¹⁹³Pb in the i13/2–p3/2–f5/2–p1/2 shell model with a Gaussian force

¹⁹³Pb is modelled as eleven neutrons outside an inert ¹⁸²Pb core, in the finite basis of the orbits 0i13/2, 2p3/2, 1f5/2 and 2p1/2 at ε = 0, 0.7, 1 and 1.6 MeV. They interact only through the force v exp(−r₁₂²/b²), for oscillator orbitals of length b, with v = −30 MeV in spin singlets and 6 MeV in triplets. Bound the ground-state energy E, the lowest of 374,785 levels.

Bounds are rounded outwards (lower ones down, upper ones up). Gaps come from the printed numbers, and each set of other percentages is rounded to sum to 100%, counting any unlisted rest.

Some diagonal elements of the interaction V, in MeV:
i13/2–i13/2, J = 0, 2, 4, 6, 8, 10, 12: −1.13, −0.63, −0.31, −0.18, −0.10, −0.05, −0.01
i13/2–p3/2, J = 5…8: −0.43, 0.01, −0.15, 0.13
i13/2–f5/2, J = 4…9: 0.20, 0.04, 0.03, −0.10, −0.03, −0.53
p3/2–p3/2, J = 0, 2: −1.23, −0.31
p3/2–f5/2, J = 1…4: 0.20, −0.02, −0.01, −0.52
f5/2–f5/2, J = 0, 2, 4: −0.80, −0.29, −0.09
Between J = 0 pairs in i13/2, p3/2, f5/2, p1/2, V ≈ [−1.13, −0.23, −0.47, −0.18; −0.23, −1.23, −0.49, −0.98; −0.47, −0.49, −0.80, −0.32; −0.18, −0.98, −0.32, −0.54].

Average over all determinants of (i13/2)¹¹. Pair counts times means of the unrounded V are 55·(−0.1376) for i13/2–i13/2. With Σε = 0, this centroid gives E ≤ −7.56.

H is the sum over 55 pairs of V + (ε₁ + ε₂)/10, whose lowest eigenvalues are at least −2.179 (J = 0⁺), −1.301 (J = 2⁺), −1.058 (J = 0⁺) and −0.632 (J = 2⁺). So E ≥ 55·(−2.179) ≥ −119.85. By Sasaki's bound one pair state holds at most (11 − 1)/2 = 5 pairs, so filling the multiplets gives E ≥ 5·(−2.179) + 25·(−1.301) + 5·(−1.058) + 20·(−0.632) ≥ −61.35.

Minimizing ⟨H⟩ over two-body density matrices that obey necessary conditions gives a lower bound. Coupled to good angular momentum, the matrix has 67 entries. D, Q and G require ⟨O†O⟩ ≥ 0 for O = aa, a†a† and a†a, and T1 and T2 require ⟨O†O + OO†⟩ ≥ 0 for a†a†a† and a†a†a, in blocks labelled by the rank and parity of O. Where a row's optimum clearly violates a block not yet imposed, one is named.
conditions | blocks, largest size | E ≥ | gap | violated eigenvalue | time
D | 15, 6 | −119.81 | 6464% | G(1⁺): −11 | 40 ms
DQ | 30, 6 | −109.93 | 5887% | G(1⁺): −4.5 | 70 ms
DG | 35, 9 | −10.25 | 57% | T2(11/2⁺): −0.23 | 0.1 s
DQG | 50, 9 | −10.25 | 57% | T2(11/2⁺): −0.23 | 0.1 s
+T1 | 80, 16 | −10.19 | 54% | T2(3/2⁻): −0.16 | 0.2 s
+T2 | 115, 50 | −10.01 | 43% | – | 1 s
From above, Hartree–Fock (0.2 s) gives −8.07 and diagonalization in the better parity sector (187,318 states, 18 s) gives −9.27. So −10.01 ≤ E ≤ −9.27 MeV, with the lower bound from the +T2 row, whose own certificate isn't printed. Gaps to that upper bound are shares of 1.71 MeV, the trial state's gain below the centroid.

In the trial state, the DQG certificate's squares make up its gap of 0.98 MeV (G 90%, D 10%). Of its 20 G blocks, these matter most. Listed, from unrounded values, are the lowest eigenvalue at the DQ optimum, the MeV lost if the block is dropped, its squares' value in the trial state, and the main transitions in its leading square.
block | eigenvalue | loss | value | transitions
(1⁺) | −4.50 | 12 | 0.20 | 31% i13/2→i13/2, 23% p3/2→p3/2, 17% f5/2→f5/2
(3⁺) | −4.50 | 1.4 | 0.20 | 66% i13/2→i13/2, 21% p3/2→p3/2, 7% f5/2→f5/2
(4⁻) | −3.80 | 0.45 | 0.07 | 85% f5/2→i13/2, 15% i13/2→f5/2
(2⁺) | −4.50 | 0.19 | 0.06 | 34% p1/2→p3/2, 23% f5/2→p3/2, 17% f5/2→p1/2
(5⁺) | −4.50 | 0.19 | 0.07 | 93% i13/2→i13/2, 7% f5/2→f5/2
(5⁻) | −3.80 | 0.13 | 0.05 | 51% p3/2→i13/2, 29% f5/2→i13/2, 14% i13/2→p3/2
(6⁻) | −3.80 | 0.087 | 0.06 | 43% p1/2→i13/2, 25% f5/2→i13/2, 15% p3/2→i13/2
(4⁺) | −4.50 | 0.047 | 0.04 | 75% f5/2→p3/2, 19% p3/2→f5/2, 6% i13/2→i13/2

The orbits' occupations (uncertified), and the number of pairs in the fullest J = 0 state, with I the total spin:
optimum | i13/2 | p3/2 | f5/2 | p1/2 | pairs | ⟨I²⟩
DQ | 5.00 | 2.00 | 3.00 | 1.00 | 55.00 | −2504.3
DQG | 7.74 | 1.61 | 1.26 | 0.39 | 3.05 | 0.1
+T1 | 7.88 | 1.49 | 1.27 | 0.36 | 3.01 | 0.0
+T2 | 8.50 | 1.29 | 0.93 | 0.28 | 3.11 | 0.1
Hartree–Fock | 11.00 | 0 | 0 | 0 | 0.71 | 48.0
diagonalization | 8.71 | 1.22 | 0.82 | 0.25 | 2.53 | 48.8
The +T2 optimum is still no state, as an odd number of nucleons has ⟨I²⟩ ≥ 3/4.

With ⟨H⟩ ≤ −9.27 added, the last rung proves that the lowest state has, on average, 5.48 to 10.92 nucleons in i13/2, 0.00 to 3.33 in p3/2, 0.00 to 2.75 in f5/2 and 0.00 to 1.28 in p1/2. So i13/2 holds at least 0.08 fewer than the 11 of simple filling.